# A lower bound from sets of anticommuting Pauli strings: 4 electrons in 3 orbitals of [H₃C···H···H]⁻ with H1 1.09 Å from C and 2.07 Å from H6

The reacting complex [H₃C···H···H]⁻, with H1 1.09 Å from C and 2.07 Å from H6, in a straight line. We keep 4 electrons in 3 localized RHF/def2-SVP orbitals, and freeze the other 8. Filled in the mean field: 1 = σ(H1–C), 2 = s(H6). Empty: 3 = σ*(H1–C). Only the repulsion integrals that round to at least 20 millihartree in size are kept, and the mean field of the others is included in h.

H = Σ h_pq E_pq + ½ Σ (pq|rs) (E_pq E_rs − δ_qr E_ps), where E_pq = a†_p↑ a_q↑ + a†_p↓ a_q↓. It is defined by these rounded integrals, in units of 10 millihartree, with h_pq = h_qp and (pq|rs) = (qp|rs) = (rs|pq). Any others are zero.
h11 = −157, h22 = −93, h33 = −71, h12 = −1, h13 = −8, h23 = −3
(11|11) = 69, (11|22) = 22, (11|33) = 62, (22|22) = 49, (22|33) = 25, (33|33) = 62
(13|13) = 15, (23|23) = 2
(11|12) = −2, (11|23) = 5, (22|13) = 4, (22|23) = −5, (33|13) = 3, (33|23) = 5
(12|13) = 2

Proved bounds are rounded outwards, and the gaps between them come from the printed numbers. Means, estimates and other approximate numbers below are rounded one at a time, so a list of them can miss its exact total in the last digit, and one that shows as zero may just be small. The bounds and gains that are used to compare choices come from unrounded coefficients, so a proof with rounded ones can differ from them. Choices that are combined are tuned again together, so their gains do not simply add.

The aim is to bound the lowest energy E with two up and two down electrons from below, mainly by using which terms of H anticommute.

## Pauli strings

Give each spin orbital a qubit, and write a string as its 3 up qubits, a dot and its 3 down qubits. The Jordan–Wigner mapping turns an occupation into (1 − Z)/2, and a hop a†_p a_q + a†_q a_p into (XZ…ZX + YZ…ZY)/2, running from p to q. With fixed numbers of up and down electrons, exchanging X and Y in a half that has an even number of each, as all of ours do, leaves a string's mean unchanged, and so does exchanging the two halves, in a ground state that is even or odd under reversing all spins. So we may add up the coefficients of such equivalent strings, and later use whichever of them is convenient. Then E is the mean, in that ground state, of
−175.5 + 46 ZII·III + 22.5 IZI·III − 38.5 IIZ·III + 11 ZZI·III + 23.5 ZIZ·III + 17.25 ZII·ZII + 11 ZII·IZI + 31 ZII·IIZ + 11.5 IZZ·III + 12.25 IZI·IZI + 12.5 IZI·IIZ + 15.5 IIZ·IIZ − 4 XXI·III + 2 XXI·ZII − 4 XIX·III − 5 XZX·III − 4 XZX·IZI − 3 XZX·IIZ + 2 IXX·III − 3 ZXX·III − 5 IXX·ZII + 5 IXX·IZI − 5 IXX·IIZ + 4 XXI·XZX + 15 XZX·XZX + 2 IXX·IXX

Each string P has P² = 1, so 1 ± P = (1 ± P)²/2 is a square. Bounding every string by itself gives E ≥ −175.5 − 315.5 = −491.

## A trial state

H is small enough to diagonalize numerically, so we use the ground state and its energy to choose a short trial state, allowing up to nine configurations and 36 determinants in all. For an upper bound, mix these configurations, where |220⟩ means a†_1↑ a†_1↓ a†_2↑ a†_2↓ acting on the vacuum, and so on:
φ1 = |220⟩
φ2 = |022⟩
The determinant |220⟩ has the energy −2·157 − 2·93 + 69 + 49 + 4·22 = −294. By the Slater–Condon rules, the lower triangle of ⟨φi|H + 294|φj⟩ is
φ1: 0
φ2: 15, 173
Take ψ = 10 φ1 − φ2. Then ⟨ψ|H + 294|ψ⟩ = −127 and ⟨ψ|ψ⟩ = 101, so E ≤ −294 − 127/101 ≤ −295.25.

## Using the numbers of electrons

A term c P wastes |c| + c ⟨P⟩, which we work out, like the later slacks and sums of squares, from unrounded means. In ψ, the strings with only Z waste about 135.7, and the others waste 60.0. But the numbers of electrons are fixed, so
M↑ = 1 + ZII·III + IZI·III + IIZ·III
is zero. So we can add ½ (M B + B M) for any B, which is the product M B without the pairs of strings that anticommute. Each string in B adds its coefficient to all its products with a single Z, so it can reduce several of them at once. We can also subtract a product (1 ± P)(1 ± P′) of commuting strings, which is a square, and wastes little if one factor nearly vanishes in ψ. We let B have a constant, each single Z and each hop with a nonzero (pq|rr), and allow every product in which P and P′ are single Z, or are ZZ that share a Z. We expect good multiples to cancel the strings whose signs are wrong for ψ, and to leave large ones with the right sign, as the next step will need those. To find the multiples, we don't use ψ, but look ahead, and tune them for a high bound together with sets of anticommuting strings of any size, with a small penalty on the products. We keep those multiples throughout, though others may suit single strings or pairs better. With multiples that were tuned numerically, together with anticommuting sets, adding
M↑ (41.25 + 0.25 ZII·III − 11.25 IZI·III − 0.25 IIZ·III − 17.25 III·ZII − 6.5 III·IZI − 6 III·IIZ + 5 XZX·III + 3 IXX·III − 5 III·IXX)
and subtracting
5.75(1 + IZI·III)(1 + III·IZI) + 1.75(1 − IIZ·III)(1 − III·IIZ) + 7.75(1 + ZIZ·III)(1 + ZII·IIZ)
leaves the constant −160.75 and these strings.

| string | coefficient | mean in ψ |
| --- | --- | --- |
| ZII·III | 70.25 | −0.98 |
| IZI·III | 34.5 | −1.00 |
| ZIZ·III | 15.75 | −1.00 |
| ZII·IZI | −12.75 | 0.98 |
| XXI·III | −4 | 0.00 |
| XXI·ZII | 2 | 0.00 |
| XIX·III | 1 | 0.00 |
| XZX·IZI | −4 | 0.00 |
| XZX·IIZ | −3 | 0.00 |
| IXX·ZII | −10 | 0.00 |
| IXX·IIZ | −10 | 0.00 |
| XXI·XZX | 4 | 0.00 |
| XZX·XZX | 15 | −0.20 |
| IXX·IXX | 2 | 0.00 |

The products waste about 0.1. Now the strings with only Z waste about 1.6 and the others 52.0, and bounding each by itself gives E ≥ −160.75 − 188.25 = −349.

## Pairs of anticommuting strings

Two strings anticommute when the number of places at which they have different letters, neither of them I, is odd. If all the strings in A = Σ c P anticommute with each other, their cross terms cancel and A² = Σ c². So for any r ≥ √(Σ c²), r + A ≥ (r + A)²/2r ≥ 0, and the whole set costs r in place of Σ |c|. We take r to be that root, rounded up. A small term x that joins a large term z then adds only about x²/2z. So we expect a string whose mean is small to do best with a partner that is large and already has the right sign. A large string can be divided among several sets, and it is best divided in proportion to the sizes of its partners.

Searching numerically through the 71 inequivalent pairs for the best bound, and then dropping any that add little, gives these.

| set | r | slack in ψ |
| --- | --- | --- |
| 9.5 ZII·III − 4 XXI·III | 10.31 | 1.00 |
| 4.7 ZII·III + 2 XXI·ZII | 5.11 | 0.50 |
| 2.4 ZII·III + YIY·III | 2.6 | 0.25 |
| 9.5 ZII·III − 4 XZX·IZI | 10.31 | 1.00 |
| 7.1 ZII·III − 3 XZX·IIZ | 7.71 | 0.75 |
| 15.75 ZIZ·III − 10 IYY·ZII | 18.66 | 2.91 |
| 34.5 IZI·III − 10 IYY·IIZ | 35.93 | 1.43 |
| 9.5 ZII·III + 4 XZX·XXI | 10.31 | 1.00 |
| 27.55 ZII·III + 11.6 XZX·XZX | 29.9 | 0.60 |
| −8.05 ZII·IZI + 3.4 XZX·YZY | 8.74 | 0.18 |
| −4.7 ZII·IZI + 2 IYY·IXX | 5.11 | 0.50 |

Hence E ≥ −160.75 − 10.31 − 5.11 − 2.6 − 10.31 − 7.71 − 18.66 − 35.93 − 10.31 − 29.9 − 8.74 − 5.11 = −305.44.

## Larger sets

The same square shows that the means of anticommuting strings obey the uncertainty relation Σ ⟨P⟩² ≤ 1. The bound above, with its best shares, would be reached if each string had the mean −c/r of its set, or ±1 outside any set. A larger set can help only if those means break the relation. Repeat the numerical search, with sets of any size. Its result includes five larger sets. The table has the three with the largest r, and for comparison four random sets, cut to their three largest strings. The last column is what each would add alone to the pairs' bound (computed, not proved).

| source | strings | means that reach the bound | their sum of squares | the same sum in ψ | gain |
| --- | --- | --- | --- | --- | --- |
| the search | ZII·III, XXI·III, XZX·IIZ, XZX·XZX | −0.92, 0.39, 0.39, −0.39 | 1.30 | 1.00 | 2.2 |
| the search | IZI·III, XXI·III, IYY·ZII | −0.96, 0.39, 0.54 | 1.36 | 1.00 | 1.3 |
| the search | ZIZ·III, XXI·ZII, IYY·IIZ, YYI·XZX, IYY·IXX | −0.84, −0.39, 0.28, −0.39, −0.39 | 1.24 | 1.00 | 0.3 |
| random | ZII·III, XXI·III, XZX·XZX | −0.92, 0.39, −0.39 | 1.15 | 1.00 | 1.3 |
| random | ZII·III, YYI·XZX, YZY·XZX | −0.92, −0.39, −0.39 | 1.15 | 1.00 | 1.3 |
| random | ZII·IZI, XXI·III, XZX·IZI | 0.92, 0.39, 0.39 | 1.15 | 0.96 | 0.7 |
| random | ZII·IZI, XXI·III, ZII·IYY | 0.92, 0.39, 0.54 | 1.29 | 0.96 | 1.0 |

In full, that search gives these sets.

| set | r | slack in ψ |
| --- | --- | --- |
| 34.5 IZI·III − 1.5 XXI·III − 10 IYY·ZII | 35.96 | 1.46 |
| 15.3 ZII·III + 0.7 XXI·ZII − 4 XZX·IZI + XXI·XZX + YZY·XXI | 15.9 | 0.90 |
| 54.95 ZII·III − 2.5 XXI·III − 3 XZX·IIZ + 15 XZX·XZX | 57.1 | 0.27 |
| 15.75 ZIZ·III + 0.7 XXI·ZII − 5.5 IYY·IIZ + 1.1 YYI·XZX + 1.1 IYY·IXX | 16.77 | 1.02 |
| −12.75 ZII·IZI + XIX·III + 0.6 ZII·XXI − 4.5 IIZ·IYY + 0.9 YYI·YZY + 0.9 IYY·IYY | 13.64 | 1.14 |

Hence E ≥ −160.75 − 35.96 − 15.9 − 57.1 − 16.77 − 13.64 = −300.12.

## Result

So −300.12 ≤ E ≤ −295.25 is proved for this Hamiltonian. The window is 4.87 wide (about 49 millihartree). Diagonalizing in floating point gives E ≈ −295.31, which isn't part of the proof.

# The same method for 4 electrons in 3 orbitals of [H₃C···H···H]⁻ with H1 1.12 Å from C and 1.48 Å from H6

The reacting complex [H₃C···H···H]⁻, with H1 1.12 Å from C and 1.48 Å from H6, in a straight line. We keep 4 electrons in 3 localized RHF/def2-SVP orbitals, and freeze the other 8. Filled in the mean field: 1 = σ(H1–C), 2 = s(H6). Empty: 3 = σ*(H1–C). Only the repulsion integrals that round to at least 20 millihartree in size are kept, and the mean field of the others is included in h.

H = Σ h_pq E_pq + ½ Σ (pq|rs) (E_pq E_rs − δ_qr E_ps), where E_pq = a†_p↑ a_q↑ + a†_p↓ a_q↓. It is defined by these rounded integrals, in units of 10 millihartree, with h_pq = h_qp and (pq|rs) = (qp|rs) = (rs|pq). Any others are zero.
h11 = −162, h22 = −106, h33 = −76, h12 = −9, h13 = −11, h23 = −6
(11|11) = 68, (11|22) = 27, (11|33) = 61, (22|22) = 50, (22|33) = 33, (33|33) = 62
(13|13) = 14, (23|23) = 4
(11|23) = 7, (22|12) = 2, (22|13) = 6, (22|23) = −6, (33|13) = 5, (33|23) = 6
(12|13) = 3

The aim is to bound the lowest energy E with two up and two down electrons from below, mainly by using which terms of H anticommute.

## Pauli strings

Give each spin orbital a qubit, and write a string as its 3 up qubits, a dot and its 3 down qubits. With fixed numbers of up and down electrons, exchanging X and Y in a half that has an even number of each, as all of ours do, leaves a string's mean unchanged, and so does exchanging the two halves, in a ground state that is even or odd under reversing all spins. So we may add up the coefficients of such equivalent strings, and later use whichever of them is convenient. Then E is the mean, in that ground state, of
−187 + 47 ZII·III + 23 IZI·III − 40 IIZ·III + 13.5 ZZI·III + 23.5 ZIZ·III + 17 ZII·ZII + 13.5 ZII·IZI + 30.5 ZII·IIZ + 14.5 IZZ·III + 12.5 IZI·IZI + 16.5 IZI·IIZ + 15.5 IIZ·IIZ − 16 XXI·III − 2 XXI·IZI − 6 XIX·III − 5 XZX·III − 6 XZX·IZI − 5 XZX·IIZ − IXX·III − 4 ZXX·III − 7 IXX·ZII + 6 IXX·IZI − 6 IXX·IIZ + 6 XXI·XZX + 14 XZX·XZX + 4 IXX·IXX

Bounding every string by itself gives E ≥ −187 − 355 = −542.

## A trial state

H is small enough to diagonalize numerically, so we use the ground state and its energy to choose a short trial state, allowing up to nine configurations and 36 determinants in all. For an upper bound, mix these configurations, where |220⟩ means a†_1↑ a†_1↓ a†_2↑ a†_2↓ acting on the vacuum, and so on:
φ1 = |220⟩
φ2 = |022⟩
The determinant |220⟩ has the energy −2·162 − 2·106 + 68 + 50 + 4·27 = −310. By the Slater–Condon rules, the lower triangle of ⟨φi|H + 310|φj⟩ is
φ1: 0
φ2: 14, 182
Take ψ = 50 φ1 − 4 φ2. Then ⟨ψ|H + 310|ψ⟩ = −2688 and ⟨ψ|ψ⟩ = 2516, so E ≤ −310 − 2688/2516 ≤ −311.06.

## Using the numbers of electrons

A term c P wastes |c| + c ⟨P⟩, which we work out, like the later slacks and sums of squares, from unrounded means. In ψ, the strings with only Z waste about 145.2, and the others waste 85.8. But the numbers of electrons are fixed, so
M↑ = 1 + ZII·III + IZI·III + IIZ·III
is zero. So we can add ½ (M B + B M) for any B, which is the product M B without the pairs of strings that anticommute. With multiples that were tuned numerically, together with anticommuting sets, adding
M↑ (48.25 − 7.5 ZII·III − 6 IZI·III + 1.25 IIZ·III − 17 III·ZII − 3 III·IZI − 13.5 III·IIZ + 5 XZX·III + 0.5 IXX·III + 0.5 III·IXX)
and subtracting
9.5(1 + IZI·III)(1 + III·IZI) + 2(1 − IIZ·III)(1 − III·IIZ)
leaves the constant −162.5 and these strings.

| string | coefficient | mean in ψ |
| --- | --- | --- |
| ZII·III | 70.75 | −0.99 |
| IZI·III | 43.25 | −1.00 |
| ZIZ·III | 17.25 | −1.00 |
| ZII·IZI | −6.5 | 0.99 |
| IZZ·III | 9.75 | −0.99 |
| XXI·III | −16 | 0.00 |
| XXI·IZI | −2 | 0.00 |
| XIX·III | −1 | 0.00 |
| XZX·IZI | −6 | 0.00 |
| XZX·IIZ | −5 | 0.00 |
| ZXX·III | −3.5 | 0.00 |
| IXX·ZII | −6.5 | 0.00 |
| IXX·IZI | 6.5 | 0.00 |
| IXX·IIZ | −5.5 | 0.00 |
| XXI·XZX | 6 | 0.00 |
| XZX·XZX | 14 | −0.16 |
| IXX·IXX | 4 | 0.00 |

The products waste about 0.1. Now the strings with only Z waste about 1.1 and the others 73.8, and bounding each by itself gives E ≥ −162.5 − 223.5 = −386.

## Pairs of anticommuting strings

Searching numerically through the 102 inequivalent pairs for the best bound, and then dropping any that add little, gives these.

| set | r | slack in ψ |
| --- | --- | --- |
| 31.45 ZII·III − 16 XXI·III | 35.29 | 4.24 |
| 3 ZIZ·III − 2 XXI·IZI | 3.61 | 0.61 |
| 11.8 ZII·III − 6 XZX·IZI | 13.24 | 1.59 |
| 9.8 ZII·III − 5 XZX·IIZ | 11.01 | 1.33 |
| 5.3 ZIZ·III − 3.5 ZXX·III | 6.36 | 1.06 |
| 14.35 IZI·III − 6.5 IYY·ZII | 15.76 | 1.41 |
| 7.9 IZI·III + 3.6 IYY·IZI | 8.69 | 0.79 |
| 12.2 IZI·III − 5.5 IYY·IIZ | 13.39 | 1.19 |
| −6.5 ZII·IZI + 2.9 IZI·IYY | 7.12 | 0.70 |
| 8.95 ZIZ·III + 6 XXI·XZX | 10.78 | 1.83 |
| 17.7 ZII·III + 9 XZX·XZX | 19.86 | 0.95 |
| 9.75 IZZ·III + 5 XZX·XZX | 10.96 | 0.54 |
| 8.8 IZI·III + 4 IYY·IXX | 9.67 | 0.87 |

That leaves, outside any set,
−XIX·III
whose sizes add up to 1, with a slack of about 1.00 in ψ.
Hence E ≥ −162.5 − 35.29 − 3.61 − 13.24 − 11.01 − 6.36 − 15.76 − 8.69 − 13.39 − 7.12 − 10.78 − 19.86 − 10.96 − 9.67 − 1 = −329.24.

## Larger sets

Repeat the numerical search, with sets of any size. Its result includes eleven larger sets. The table has the three with the largest r, and for comparison four random sets, cut to their three largest strings. The last column is what each would add alone to the pairs' bound (computed, not proved).

| source | strings | means that reach the bound | their sum of squares | the same sum in ψ | gain |
| --- | --- | --- | --- | --- | --- |
| the search | ZII·III, XXI·III, XZX·IIZ, XZX·XZX | −0.89, 0.45, 0.45, −0.45 | 1.41 | 1.00 | 4.8 |
| the search | ZII·III, XXI·III, XZX·IZI, XZX·XXI | −0.89, 0.45, 0.45, −0.55 | 1.51 | 0.97 | 4.3 |
| the search | IZI·III, XXI·III, IYY·IIZ, IYY·IXX | −0.91, 0.45, 0.41, −0.41 | 1.38 | 1.00 | 3.0 |
| random | ZII·IZI, XXI·YZY, XZX·XZX | 0.91, −0.55, −0.45 | 1.34 | 1.00 | 0.9 |
| random | IZZ·III, YZY·XXI, XZX·XZX | −0.89, −0.55, −0.45 | 1.31 | 1.00 | 1.2 |
| random | XZX·IZI, IZI·IXX, XZX·YYI | 0.45, −0.41, −0.55 | 0.68 | 0.00 | 0.0 |
| random | XZX·IIZ, IZI·XZX, III·ZYY | 0.45, 0.45, 0.55 | 0.72 | 0.00 | 0.0 |

In full, that search gives these sets.

| set | r | slack in ψ |
| --- | --- | --- |
| 10.35 ZIZ·III − 1.3 XXI·III − 3.5 ZXX·III | 11.01 | 0.66 |
| 12.4 IZI·III − 1.6 XXI·III − 4.2 IYY·ZII | 13.19 | 0.79 |
| 6.9 ZIZ·III − 0.9 XXI·III − 2.3 IYY·ZII | 7.33 | 0.43 |
| 19 ZII·III − 2.4 XXI·III − 4.3 XZX·IZI + 2.3 XZX·XXI | 19.77 | 1.01 |
| 7.25 IZZ·III − 0.9 XXI·III − 1.7 XZX·IZI + 0.8 XZX·XXI | 7.55 | 0.39 |
| 35.95 ZII·III − 4.6 XXI·III − 4.2 XZX·IIZ + 8.2 XZX·XZX | 37.4 | 0.60 |
| 2.5 IZZ·III − 0.3 XXI·III + 0.3 XZX·XXI + 0.6 XZX·XZX | 2.61 | 0.05 |
| 15.8 ZII·III − 2 XXI·IZI + 1.8 YZY·XXI + 3.6 XZX·XZX | 16.43 | 0.26 |
| 13.6 IZI·III − 1.8 XXI·III + 4.3 IYY·IZI + 1.4 IYY·IXX | 14.45 | 0.85 |
| 17.25 IZI·III − 2.2 XXI·III − 5.5 IYY·IIZ + 1.9 IYY·IXX | 18.34 | 1.09 |
| −6.5 ZII·IZI − 0.8 XZX·IIZ + 2.2 IZI·IXX + 0.8 YYI·YZY + 1.6 YZY·XZX + 0.7 IYY·IYY | 7.18 | 0.51 |

That leaves, outside any set,
−XIX·III
whose sizes add up to 1, with a slack of about 1.00 in ψ.
Hence E ≥ −162.5 − 11.01 − 13.19 − 7.33 − 19.77 − 7.55 − 37.4 − 2.61 − 16.43 − 14.45 − 18.34 − 7.18 − 1 = −318.76.

## Result

So −318.76 ≤ E ≤ −311.06 is proved for this Hamiltonian. The window is 7.70 wide (about 77 millihartree). Diagonalizing in floating point gives E ≈ −311.20, which isn't part of the proof.

# The same method for 4 electrons in 3 orbitals of [H₃C···H···H]⁻ with H1 1.48 Å from C and 0.89 Å from H6

The reacting complex [H₃C···H···H]⁻, with H1 1.48 Å from C and 0.89 Å from H6, in a straight line. We keep 4 electrons in 3 localized RHF/def2-SVP orbitals, and freeze the other 8. Filled in the mean field: 1 = σ(H1–C), 2 = σ(H1–H6). Empty: 3 = σ*(C–H1–H6). Only the repulsion integrals that round to at least 20 millihartree in size are kept, and the mean field of the others is included in h.

H = Σ h_pq E_pq + ½ Σ (pq|rs) (E_pq E_rs − δ_qr E_ps), where E_pq = a†_p↑ a_q↑ + a†_p↓ a_q↓. It is defined by these rounded integrals, in units of 10 millihartree, with h_pq = h_qp and (pq|rs) = (qp|rs) = (rs|pq). Any others are zero.
h11 = −135, h22 = −139, h33 = −82, h12 = −20, h13 = 10, h23 = 11
(11|11) = 57, (11|22) = 32, (11|33) = 47, (22|22) = 58, (22|33) = 51, (33|33) = 60
(12|12) = 2, (13|13) = 10, (23|23) = 11
(11|12) = 3, (11|13) = 5, (11|23) = −9, (22|12) = 3, (22|13) = −9, (22|23) = 4, (33|12) = 5, (33|13) = −7, (33|23) = −6
(12|13) = −3, (12|23) = −4

The aim is to bound the lowest energy E with two up and two down electrons from below, mainly by using which terms of H anticommute.

## Pauli strings

Give each spin orbital a qubit, and write a string as its 3 up qubits, a dot and its 3 down qubits. With fixed numbers of up and down electrons, exchanging X and Y in a half that has an even number of each, as all of ours do, leaves a string's mean unchanged, and so does exchanging the two halves, in a ground state that is even or odd under reversing all spins. So we may add up the coefficients of such equivalent strings, and later use whichever of them is convenient. Then E is the mean, in that ground state, of
−193.75 + 33.5 ZII·III + 33.5 IZI·III − 35.5 IIZ·III + 15 ZZI·III + 18.5 ZIZ·III + 14.25 ZII·ZII + 16 ZII·IZI + 23.5 ZII·IIZ + 20 IZZ·III + 14.5 IZI·IZI + 25.5 IZI·IIZ + 15 IIZ·IIZ − 24 XXI·III − 5 XXZ·III − 3 XXI·ZII − 3 XXI·IZI − 5 XXI·IIZ + 5 XIX·III + 4 XZX·III − 5 XZX·ZII + 9 XZX·IZI + 7 XZX·IIZ + 5 IXX·III + 6 ZXX·III + 9 IXX·ZII − 4 IXX·IZI + 6 IXX·IIZ + 2 XXI·XXI − 6 XXI·XZX − 8 XXI·IXX + 10 XZX·XZX + 11 IXX·IXX

Bounding every string by itself gives E ≥ −193.75 − 401.75 = −595.5.

## A trial state

H is small enough to diagonalize numerically, so we use the ground state and its energy to choose a short trial state, allowing up to nine configurations and 36 determinants in all. For an upper bound, mix these configurations, where |220⟩ means a†_1↑ a†_1↓ a†_2↑ a†_2↓ acting on the vacuum, and so on:
φ1 = |220⟩
φ2 = |202⟩
φ3 = |022⟩
The determinant |220⟩ has the energy −2·135 − 2·139 + 57 + 58 + 4·32 − 2·2 = −309. By the Slater–Condon rules, the lower triangle of ⟨φi|H + 309|φj⟩ is
φ1: 0
φ2: 11, 160
φ3: 10, 2, 167
Take ψ = 50 φ1 − 3 φ2 − 3 φ3. Then ⟨ψ|H + 309|ψ⟩ = −3321 and ⟨ψ|ψ⟩ = 2518, so E ≤ −309 − 3321/2518 ≤ −310.31.

## Using the numbers of electrons

A term c P wastes |c| + c ⟨P⟩, which we work out, like the later slacks and sums of squares, from unrounded means. In ψ, the strings with only Z waste about 150.7, and the others waste 134.5. But the numbers of electrons are fixed, so
M↑ = 1 + ZII·III + IZI·III + IIZ·III
is zero. So we can add ½ (M B + B M) for any B, which is the product M B without the pairs of strings that anticommute. With multiples that were tuned numerically, together with anticommuting sets, adding
M↑ (25.5 − 4.75 ZII·III − 10.25 IZI·III + 13 IIZ·III − 12.5 III·ZII − 14.5 III·IZI − 11 III·IIZ + 5 XXI·III + 5 III·XXI − 7 III·XZX − 6 III·IXX)
and subtracting
1.75(1 + ZII·III)(1 + III·ZII) + 4(1 − IIZ·III)(1 − III·IIZ)
leaves the constant −176 and these strings.

| string | coefficient | mean in ψ |
| --- | --- | --- |
| ZII·III | 38.25 | −0.99 |
| IZI·III | 34.25 | −0.99 |
| ZIZ·III | 26.75 | −0.99 |
| ZII·IZI | −11 | 0.99 |
| IZZ·III | 22.75 | −0.99 |
| XXI·III | −14 | 0.00 |
| XXI·ZII | 2 | 0.00 |
| XXI·IZI | 2 | 0.00 |
| XIX·III | 5 | 0.00 |
| XZX·III | −3 | 0.00 |
| XZX·ZII | −12 | 0.00 |
| XZX·IZI | 2 | 0.00 |
| IXX·III | −1 | 0.00 |
| ZXX·III | 6 | 0.00 |
| IXX·ZII | 3 | 0.00 |
| IXX·IZI | −10 | 0.00 |
| XXI·XXI | 2 | 0.01 |
| XXI·XZX | −6 | 0.00 |
| XXI·IXX | −8 | 0.00 |
| XZX·XZX | 10 | −0.12 |
| IXX·IXX | 11 | −0.12 |

The products waste about 0.1. Now the strings with only Z waste about 1.0 and the others 94.5, and bounding each by itself gives E ≥ −176 − 230 = −406.

## Pairs of anticommuting strings

Searching numerically through the 167 inequivalent pairs for the best bound, and then dropping any that add little, gives these.

| set | r | slack in ψ |
| --- | --- | --- |
| 17.25 ZII·III − 14 XXI·III | 22.22 | 5.09 |
| 2.3 IZZ·III + 2 XXI·ZII | 3.05 | 0.77 |
| 2.3 IZZ·III + 2 XXI·IZI | 3.05 | 0.77 |
| 5.8 IZZ·III + 5 YIY·III | 7.66 | 1.90 |
| 3.7 ZII·III − 3 XZX·III | 4.77 | 1.10 |
| 14.8 ZII·III − 12 XZX·ZII | 19.06 | 4.37 |
| 2.3 IZZ·III + 2 XZX·IZI | 3.05 | 0.77 |
| 10.2 IZI·III + 6 ZXX·III | 11.84 | 1.71 |
| 5.1 ZIZ·III + 3 IYY·ZII | 5.92 | 0.86 |
| 13.85 IZI·III − 8.2 IYY·IZI | 16.1 | 2.35 |
| 3 ZIZ·III − 1.8 IYY·IZI | 3.5 | 0.52 |
| 2.5 ZII·III + 2 XXI·XXI | 3.21 | 0.74 |
| 10.2 IZI·III − 6 XXI·XZX | 11.84 | 1.71 |
| −1.7 ZII·IZI + 1.5 XZX·XZX | 2.27 | 0.42 |
| 10.05 IZZ·III + 8.5 XZX·XZX | 13.17 | 2.18 |
| −9.3 ZII·IZI − 8 IYY·XXI | 12.27 | 3.10 |
| 18.65 ZIZ·III + 11 IYY·IYY | 21.66 | 1.83 |

That leaves, outside any set,
−IXX·III
whose sizes add up to 1, with a slack of about 1.00 in ψ.
Hence E ≥ −176 − 22.22 − 3.05 − 3.05 − 7.66 − 4.77 − 19.06 − 3.05 − 11.84 − 5.92 − 16.1 − 3.5 − 3.21 − 11.84 − 2.27 − 13.17 − 12.27 − 21.66 − 1 = −341.64.

## Larger sets

Repeat the numerical search, with sets of any size. Its result includes nine larger sets. The table has the three with the largest r, and for comparison four random sets, cut to their three largest strings. The last column is what each would add alone to the pairs' bound (computed, not proved).

| source | strings | means that reach the bound | their sum of squares | the same sum in ψ | gain |
| --- | --- | --- | --- | --- | --- |
| the search | ZII·III, XXI·III, XZX·ZII, XZX·XXI, XZX·XZX | −0.78, 0.63, 0.63, 0.51, −0.65 | 2.08 | 1.00 | 11.0 |
| the search | ZIZ·III, XXI·ZII, IYY·IZI, YYI·XXI, XXI·XZX, IXX·XXI, IYY·IYY | −0.86, −0.65, 0.51, −0.63, 0.51, 0.65, −0.51 | 2.76 | 1.00 | 9.2 |
| the search | IZI·III, XXI·III, IYY·IZI, IYY·XXI, IYY·IYY | −0.86, 0.63, 0.51, 0.65, −0.51 | 2.08 | 1.00 | 8.4 |
| random | IZI·III, XXI·ZII, XXI·XZX | −0.86, −0.65, 0.51 | 1.42 | 0.99 | 1.1 |
| random | ZIZ·III, XXI·IZI, XXI·IYY | −0.86, −0.65, 0.65 | 1.59 | 0.99 | 1.3 |
| random | IZZ·III, XZX·ZII, YZY·YZY | −0.76, 0.63, −0.65 | 1.40 | 1.00 | 2.6 |
| random | XXI·III, ZII·XZX, XZX·XZX | 0.63, 0.63, −0.65 | 1.22 | 0.01 | 0.2 |

In full, that search gives these sets.

| set | r | slack in ψ |
| --- | --- | --- |
| 14.25 IZZ·III − 1.8 XXI·III + 5 YIY·III | 15.21 | 1.06 |
| 8.5 IZZ·III − 1.1 XXI·III − 3 XZX·III | 9.09 | 0.65 |
| 17 IZI·III − 2.1 XXI·III + 6 ZXX·III | 18.15 | 1.27 |
| 38.25 ZII·III − 4.8 XXI·III − 10.9 XZX·ZII − 3.6 XZX·XXI + 9.1 XZX·XZX | 41.24 | 2.18 |
| −3.8 ZII·IZI + 0.3 XXI·ZII − 1.1 XZX·ZII − 0.5 III·XXI + 1.3 ZII·IYY − 0.4 YYI·XZX + 0.9 YZY·XZX | 4.32 | 0.47 |
| 5 ZIZ·III − 0.6 XXI·III + 1.7 IYY·ZII − 0.8 IYY·XXI | 5.38 | 0.42 |
| −7.2 ZII·IZI − XXI·III + 2 XZX·IZI + 2 IZI·XXI − 1.7 IZI·IYY − 1.2 IYY·YYI + 1.8 IYY·IXX | 8.28 | 0.97 |
| 21.75 ZIZ·III + 1.7 XXI·ZII − 4.6 IYY·IZI + 2 YYI·XXI − 2 XXI·XZX − 3.3 IXX·XXI + 5.1 IYY·IYY | 23.29 | 1.10 |
| 17.25 IZI·III − 2.1 XXI·III − 3.7 IYY·IZI − 2.7 IYY·XXI + 4.1 IYY·IYY | 18.44 | 0.82 |

That leaves, outside any set,
−IXX·III
whose sizes add up to 1, with a slack of about 1.00 in ψ.
Hence E ≥ −176 − 15.21 − 9.09 − 18.15 − 41.24 − 4.32 − 5.38 − 8.28 − 23.29 − 18.44 − 1 = −320.4.

## Result

So −320.40 ≤ E ≤ −310.31 is proved for this Hamiltonian. The window is 10.09 wide (about 101 millihartree). Diagonalizing in floating point gives E ≈ −310.39, which isn't part of the proof.

# The same method for one C–S σ bond and one S–H σ bond of the cation C[SH+]C

The cation C₂H₇S⁺ (SMILES C[SH+]C, with its heavy atoms numbered from the left). Bond lengths in Å: C1–S 1.81; S–H7 1.36. We keep 4 electrons in 4 atom-centred combinations of RHF/6-31G* orbitals, and freeze the other 30. They are 1 = sp(S→H7), 2 = s(H7), 3 = sp(C1→S), 4 = sp(S→C1). Only the Coulomb integrals (pp|qq) and the larger exchange integrals (pq|pq) are kept, and the mean field of the others is included in h. Off-diagonal elements of h that are smaller than 20 millihartree are dropped.

H = Σ h_pq E_pq + ½ Σ (pq|rs) (E_pq E_rs − δ_qr E_ps), where E_pq = a†_p↑ a_q↑ + a†_p↓ a_q↓. It is defined by these rounded integrals, in units of 5 millihartree, with h_pq = h_qp and (pq|rs) = (qp|rs) = (rs|pq). Any others are zero.
h11 = −404, h22 = −351, h33 = −340, h44 = −403, h12 = −64, h13 = −12, h14 = −13, h24 = −12, h34 = −63
(11|11) = 124, (11|22) = 86, (11|33) = 62, (11|44) = 100, (22|22) = 158, (22|33) = 47, (22|44) = 65, (33|33) = 146, (33|44) = 83, (44|44) = 122
(14|14) = 10

The aim is to bound the lowest energy E with two up and two down electrons from below, mainly by using which terms of H anticommute.

## Pauli strings

Give each spin orbital a qubit, and write a string as its 4 up qubits, a dot and its 4 down qubits. With fixed numbers of up and down electrons, exchanging X and Y in a half that has an even number of each, as all of ours do, leaves a string's mean unchanged, and so does exchanging the two halves, in a ground state that is even or odd under reversing all spins. So we may add up the coefficients of such equivalent strings, and later use whichever of them is convenient. Then E is the mean, in that ground state, of
−922.5 + 99 ZIII·IIII + 74 IZII·IIII + 75 IIZI·IIII + 99 IIIZ·IIII + 43 ZZII·IIII + 31 ZIZI·IIII + 45 ZIIZ·IIII + 31 ZIII·ZIII + 43 ZIII·IZII + 31 ZIII·IIZI + 50 ZIII·IIIZ + 23.5 IZZI·IIII + 32.5 IZIZ·IIII + 39.5 IZII·IZII + 23.5 IZII·IIZI + 32.5 IZII·IIIZ + 41.5 IIZZ·IIII + 36.5 IIZI·IIZI + 41.5 IIZI·IIIZ + 30.5 IIIZ·IIIZ − 128 XXII·IIII − 24 XZXI·IIII − 26 XZZX·IIII − 24 IXZX·IIII − 126 IIXX·IIII + 10 XZZX·XZZX

Bounding every string by itself gives E ≥ −922.5 − 1260.5 = −2183.

## A trial state

H is small enough to diagonalize numerically, so we use the ground state and its energy to choose a short trial state, allowing up to nine configurations and 36 determinants in all. For an upper bound, mix these configurations, where |20↑↓⟩ means a†_1↑ a†_1↓ a†_3↑ a†_4↓ acting on the vacuum, and so on:
φ1 = |↑↓↑↓⟩ − |↑↓↓↑⟩ − |↓↑↑↓⟩ + |↓↑↓↑⟩
φ2 = |20↑↓⟩ − |20↓↑⟩
φ3 = |↑↓02⟩ − |↓↑02⟩
φ4 = |2002⟩
φ5 = |02↑↓⟩ − |02↓↑⟩
φ6 = |0202⟩
φ7 = |↑↓20⟩ − |↓↑20⟩
φ8 = |2020⟩
φ9 = |0220⟩
The determinant |↑↓↑↓⟩ has the energy −404 − 351 − 340 − 403 + 86 + 62 + 100 + 47 + 65 + 83 = −1055. By the Slater–Condon rules, the lower triangle of ⟨φi|H + 1055|φj⟩ is
φ1: −20
φ2: −256, 50
φ3: −252, 0, 44
φ4: 0, −126, −128, 67
φ5: −256, 0, 0, 0, 150
φ6: 0, 0, −128, 0, −126, 87
φ7: −252, 0, 0, 0, 0, 0, 140
φ8: 0, −126, 0, 0, 0, 0, −128, 85
φ9: 0, 0, 0, 0, −126, 0, −128, 0, 165
Take ψ = 20 φ1 + 19 φ2 + 19 φ3 + 17 φ4 + 14 φ5 + 14 φ6 + 14 φ7 + 14 φ8 + 9 φ9. Then ⟨ψ|H + 1055|ψ⟩ = −984134 and ⟨ψ|ψ⟩ = 4590, so E ≤ −1055 − 984134/4590 ≤ −1269.40.

## Using the numbers of electrons

A term c P wastes |c| + c ⟨P⟩, which we work out, like the later slacks and sums of squares, from unrounded means. In ψ, the strings with only Z waste about 822.5, because they can't all take their best signs at once, and the others waste 91.1. But the numbers of electrons are fixed, so
M↑ = ZIII·IIII + IZII·IIII + IIZI·IIII + IIIZ·IIII
is zero. So we can add ½ (M B + B M) for any B, which is the product M B without the pairs of strings that anticommute. With multiples that were tuned numerically, together with anticommuting sets, adding
M↑ (−76.5 − 22.25 ZIII·IIII − 12.75 IZII·IIII − 10.75 IIZI·IIII − 22.75 IIIZ·IIII − 25.25 IIII·ZIII − 13.25 IIII·IZII − 10.25 IIII·IIZI − 24.75 IIII·IIIZ)
and subtracting
1.25(1 − IZII·IIII)(1 − IIII·IZII) + 0.75(1 − IIZI·IIII)(1 − IIII·IIZI) + 4.5(1 + ZZII·IIII)(1 + ZIII·IZII) + 2(1 − ZIZI·IIII)(1 − ZIII·IIZI) + 3(1 − IZIZ·IIII)(1 + IZII·IZII) + 6.5(1 + IIZZ·IIII)(1 + IIZI·IIZI)
leaves the constant −1009 and these strings.

| string | coefficient | mean in ψ |
| --- | --- | --- |
| ZIII·IIII | 22.5 | −0.12 |
| IIIZ·IIII | 22.5 | −0.12 |
| ZZII·IIII | 3.5 | −1.00 |
| ZIII·ZIII | 5.75 | −0.18 |
| ZIII·IIZI | −2.5 | 0.00 |
| IZII·IZII | 17.5 | −0.18 |
| IZII·IIIZ | −2.5 | 0.00 |
| IIZZ·IIII | 1.5 | −1.00 |
| IIZI·IIZI | 17 | −0.18 |
| IIIZ·IIIZ | 5.75 | −0.18 |
| XXII·IIII | −128 | 0.97 |
| XZXI·IIII | −24 | 0.00 |
| XZZX·IIII | −26 | 0.00 |
| IXZX·IIII | −24 | 0.00 |
| IIXX·IIII | −126 | 0.97 |
| XZZX·XZZX | 10 | 0.00 |

The products waste about 5.2. Now the strings with only Z waste about 82.3 and the others 91.1, and bounding each by itself gives E ≥ −1009 − 439 = −1448.

## Pairs of anticommuting strings

Searching numerically through the 48 inequivalent pairs for the best bound, and then dropping any that add little, gives these.

| set | r | slack in ψ |
| --- | --- | --- |
| 22.5 ZIII·IIII − 32.6 XXII·IIII | 39.62 | 5.29 |
| 5.75 ZIII·ZIII − 8.3 XXII·IIII | 10.1 | 0.98 |
| 17.5 IZII·IZII − 25.4 XXII·IIII | 30.85 | 2.96 |
| −34.9 XXII·IIII − 24 XZXI·IIII | 42.36 | 8.43 |
| −15.8 XXII·IIII − 10.9 XZZX·IIII | 19.2 | 3.84 |
| 22.5 IIIZ·IIII − 32.6 IIXX·IIII | 39.62 | 5.29 |
| 5.75 IIIZ·IIIZ − 8.3 IIXX·IIII | 10.1 | 0.98 |
| −15.1 XZZX·IIII − 21.9 IIXX·IIII | 26.61 | 5.32 |
| −24 IXZX·IIII − 34.9 IIXX·IIII | 42.36 | 8.43 |
| 17 IIZI·IIZI − 24.7 IIYY·IIII | 29.99 | 2.88 |
| −2.5 IZII·IIIZ − 3.6 IIII·IIXX | 4.39 | 0.88 |
| 3.5 ZZII·IIII + 2.4 XZZX·XZZX | 4.25 | 0.75 |
| −11 XXII·IIII + 7.6 XZZX·XZZX | 13.38 | 2.69 |

That leaves, outside any set,
−2.5 ZIII·IIZI + 1.5 IIZZ·IIII
whose sizes add up to 4, with a slack of about 2.49 in ψ.
Hence E ≥ −1009 − 39.62 − 10.1 − 30.85 − 42.36 − 19.2 − 39.62 − 10.1 − 26.61 − 42.36 − 29.99 − 4.39 − 4.25 − 13.38 − 4 = −1325.83.

## Larger sets

Repeat the numerical search, with sets of any size. Its result includes nine larger sets. The table has the three with the largest r, and for comparison four random sets, cut to their three largest strings. The last column is what each would add alone to the pairs' bound (computed, not proved).

| source | strings | means that reach the bound | their sum of squares | the same sum in ψ | gain |
| --- | --- | --- | --- | --- | --- |
| the search | ZIII·IIII, XXII·IIII, XZXI·IIII, XZZX·IIII | −0.57, 0.82, 0.57, 0.57 | 1.64 | 0.96 | 16.3 |
| the search | IZII·IZII, XXII·IIII, IYZY·IIII | −0.57, 0.82, 0.57 | 1.32 | 0.98 | 6.3 |
| the search | IIZI·IIZI, XZXI·IIII, IIYY·IIII | −0.57, 0.57, 0.82 | 1.32 | 0.98 | 6.4 |
| random | ZIII·IIZI, IIII·IIXX, XZZX·XZZX | 1.00, 0.82, −0.57 | 2.00 | 0.95 | 2.3 |
| random | IZII·IIIZ, IXZX·IIII, XZZX·XZZX | 0.57, 0.57, −0.57 | 0.97 | 0.00 | 0.0 |
| random | IIZZ·IIII, XZZX·IIII, IXZX·IIII | −1.00, 0.57, 0.57 | 1.64 | 1.00 | 0.6 |
| random | XXII·IIII, XZXI·IIII, XZZX·XZZX | 0.82, 0.57, −0.57 | 1.32 | 0.95 | 4.0 |

In full, that search gives these sets.

| set | r | slack in ψ |
| --- | --- | --- |
| 22.5 ZIII·IIII − 67.1 XXII·IIII − 12.8 XZXI·IIII − 13.9 XZZX·IIII | 73.26 | 5.39 |
| 5.75 ZIII·ZIII − 17.1 XXII·IIII − 3.3 XZXI·IIII − 3.6 XZZX·IIII | 18.7 | 1.03 |
| 17.5 IZII·IZII − 43.8 XXII·IIII − 7.9 IYZY·IIII | 47.83 | 2.06 |
| 8.9 IIIZ·IIII − 5.2 XZZX·IIII − 4.5 IXZX·IIII − 24.6 IIXX·IIII | 27.05 | 2.09 |
| 5.75 IIIZ·IIIZ − 3.3 XZZX·IIII − 2.9 IXZX·IIII − 15.9 IIXX·IIII | 17.47 | 0.96 |
| 17 IIZI·IIZI − 7.9 XZXI·IIII − 41.1 IIYY·IIII | 45.18 | 2.12 |
| 3.5 ZZII·IIII − 0.6 IXZX·IIII + 0.7 XZZX·XZZX | 3.62 | 0.12 |
| 13.6 IIIZ·IIII − 6.8 IXZX·IIII − 37.5 IIXX·IIII + 7.9 XZZX·XZZX | 41.23 | 3.18 |
| −2.5 IZII·IIIZ − 1.3 IIII·IXZX − 6.9 IIII·IIXX + 1.4 XZZX·XZZX | 7.59 | 0.87 |

That leaves, outside any set,
−2.5 ZIII·IIZI + 1.5 IIZZ·IIII
whose sizes add up to 4, with a slack of about 2.49 in ψ.
Hence E ≥ −1009 − 73.26 − 18.7 − 47.83 − 27.05 − 17.47 − 45.18 − 3.62 − 41.23 − 7.59 − 4 = −1294.93.

## Result

So −1294.93 ≤ E ≤ −1269.40 is proved for this Hamiltonian. The window is 25.53 wide (about 128 millihartree). Diagonalizing in floating point gives E ≈ −1270.33, which isn't part of the proof.